The hyperfine ground state of a donor with 51 nuclei

A spin 1/2, S₁, has H = Σ A S₁·I (model values, MHz) with 1 × ³¹P (I = 1/2, A = 60), 4 × ²⁹Si (I = 1/2, A = 40), 4 × ²⁹Si (I = 1/2, A = 8), 6 × ²⁹Si (I = 1/2, A = 5), 12 × ²⁹Si (I = 1/2, A = 2) and 24 × ²⁹Si (I = 1/2, A = 1). Bound the lowest energy E₀.

Bounds are rounded outwards (lower ones down, upper ones up), term by term in the sums for δ. Errors come from the printed bounds.

E₀ is at least the sum of the minima of H's parts, and for spins a ≤ b a dot product lies between −a(b+1) and ab. Nucleus by nucleus, E₀ ≥ −60×(1/2)×(1/2 + 1) − 4×40×(1/2)×(1/2 + 1) − 4×8×(1/2)×(1/2 + 1) − 6×5×(1/2)×(1/2 + 1) − 12×2×(1/2)×(1/2 + 1) − 24×1×(1/2)×(1/2 + 1) = −247.5.

Call the groups' total spins S₂ to S₇. A star of bonds has no sign problem, so by Perron–Frobenius the ground state has each at its largest size, K = 1/2 for S₂, 4×1/2 = 2 for S₃, 4×1/2 = 2 for S₄, 6×1/2 = 3 for S₅, 12×1/2 = 6 for S₆ and 24×1/2 = 12 for S₇. Lieb–Mattis gives its total spin, S = |1/2 + 2 + 2 + 3 + 6 + 12 − 1/2| = 25. The collinear state gives E₀ ≤ −(1/2)×(60×1/2 + 40×2 + 8×2 + 5×3 + 2×6 + 1×12) = −82.5, and group by group E₀ ≥ −60×(1/2)×(1/2 + 1) − 40×(1/2)×(2 + 1) − 8×(1/2)×(2 + 1) − 5×(1/2)×(3 + 1) − 2×(1/2)×(6 + 1) − 1×(1/2)×(12 + 1) = −140.5.

Slice the couplings into nested layers, each with one coupling to a sum of spins S(…):
  20 S₁·S₂ ≥ −20×(1/2)×(1/2 + 1) = −15
  32 S₁·S(2,3) ≥ −32×(1/2)×(5/2 + 1) = −56
  3 S₁·S(2,3,4) ≥ −3×(1/2)×(9/2 + 1) = −8.25
  3 S₁·S(2,3,4,5) ≥ −3×(1/2)×(15/2 + 1) = −12.75
  S₁·S(2…6) ≥ −1×(1/2)×(27/2 + 1) = −7.25
  S₁·S(2…7) ≥ −1×(1/2)×(51/2 + 1) = −13.25
So E₀ ≥ −112.5.

For spin 1/2 and A > 0 the ground state has every group up and the central spin down, mixed with single flip-flops. Its energy is −ΣAK/2 − δ, where the secular equation reads δ = Σ A²K/(2ΣAK + 2δ − A). Here 2ΣAK = 330 and A²K = 60²×1/2 = 1800, 40²×2 = 3200, 8²×2 = 128, 5²×3 = 75, 2²×6 = 24, 1²×12 = 12. The right side falls with δ, so upper and lower bounds alternate, starting from half the largest A:
  δ ≤ 30 gives δ ≥ 1800/330 + 3200/350 + 128/382 + 75/385 + 24/388 + 12/389 ≥ 5.45 + 9.14 + 0.33 + 0.19 + 0.06 + 0.03 = 15.2
  δ ≥ 15.2 gives δ ≤ 1800/300.4 + 3200/320.4 + 128/352.4 + 75/355.4 + 24/358.4 + 12/359.4 ≤ 6 + 9.99 + 0.37 + 0.22 + 0.07 + 0.04 = 16.69
  δ ≤ 16.69 gives δ ≥ 1800/303.38 + 3200/323.38 + 128/355.38 + 75/358.38 + 24/361.38 + 12/362.38 ≥ 5.933 + 9.895 + 0.36 + 0.209 + 0.066 + 0.033 = 16.496
  δ ≥ 16.496 gives δ ≤ 1800/302.992 + 3200/322.992 + 128/354.992 + 75/357.992 + 24/360.992 + 12/361.992 ≤ 5.941 + 9.908 + 0.361 + 0.21 + 0.067 + 0.034 = 16.521
So E₀ ≥ −(330/4 + 16.521) = −99.021, and E₀ ≤ −98.996.

From above, couple spins of sizes a and b to c (a ⊗ b → c), step by step. In a coupled state Sᵢ acts as gᵢS(X) (projection theorem), with g = 1 at first. Joining X to Y adds the energy G times the product S(X)·S(Y), where G = Σ A gᵢgⱼ over the bonds between them:
  Align S(2,3) to 5/2: g = 1/5 for spin 1/2 and 4/5 for spin 2.
  Align S(4,5,6,7) to 23: g = 2/23 for spin 2, 3/23 for spin 3, 6/23 for spin 6 and 12/23 for spin 12.
  S₁ with S(2,3), 1/2 ⊗ 5/2 → 2: product (6 − 0.75 − 8.75)/2 = −1.75, G = 60×(1/5) + 40×(4/5) = 44, energy −77; g scales by (0.75 − 1.75)/6 = −1/6 and 7/6.
  S(1,2,3) with S(4,5,6,7), 2 ⊗ 23 → 25: product (650 − 6 − 552)/2 = 46, G = 8×(−1/6)×(2/23) + 5×(−1/6)×(3/23) + 2×(−1/6)×(6/23) + 1×(−1/6)×(12/23) = −55/138, energy −55/3.
So E₀ ≤ −77 − 55/3 = −286/3, with S = 25.

Diagonalizing 7 states certifies −99.0158 ≤ E₀ ≤ −99.0157 MHz. Measured from the upper end, and relative to the 16.5157 that it gains below the collinear state, the errors are 899% for nuclei, 251% for groups, 82% for layers, 0.032% for δ's lower bound on E₀ and 22% for the coupled state. At total Sᶻ = 25, ⟨Sᶻ⟩ ≈ −0.406 for S₁, 0.465 for S₂, 1.944 for S₃, 1.998 for S₄, 2.999 for S₅, 6.000 for S₆ and 12.000 for S₇.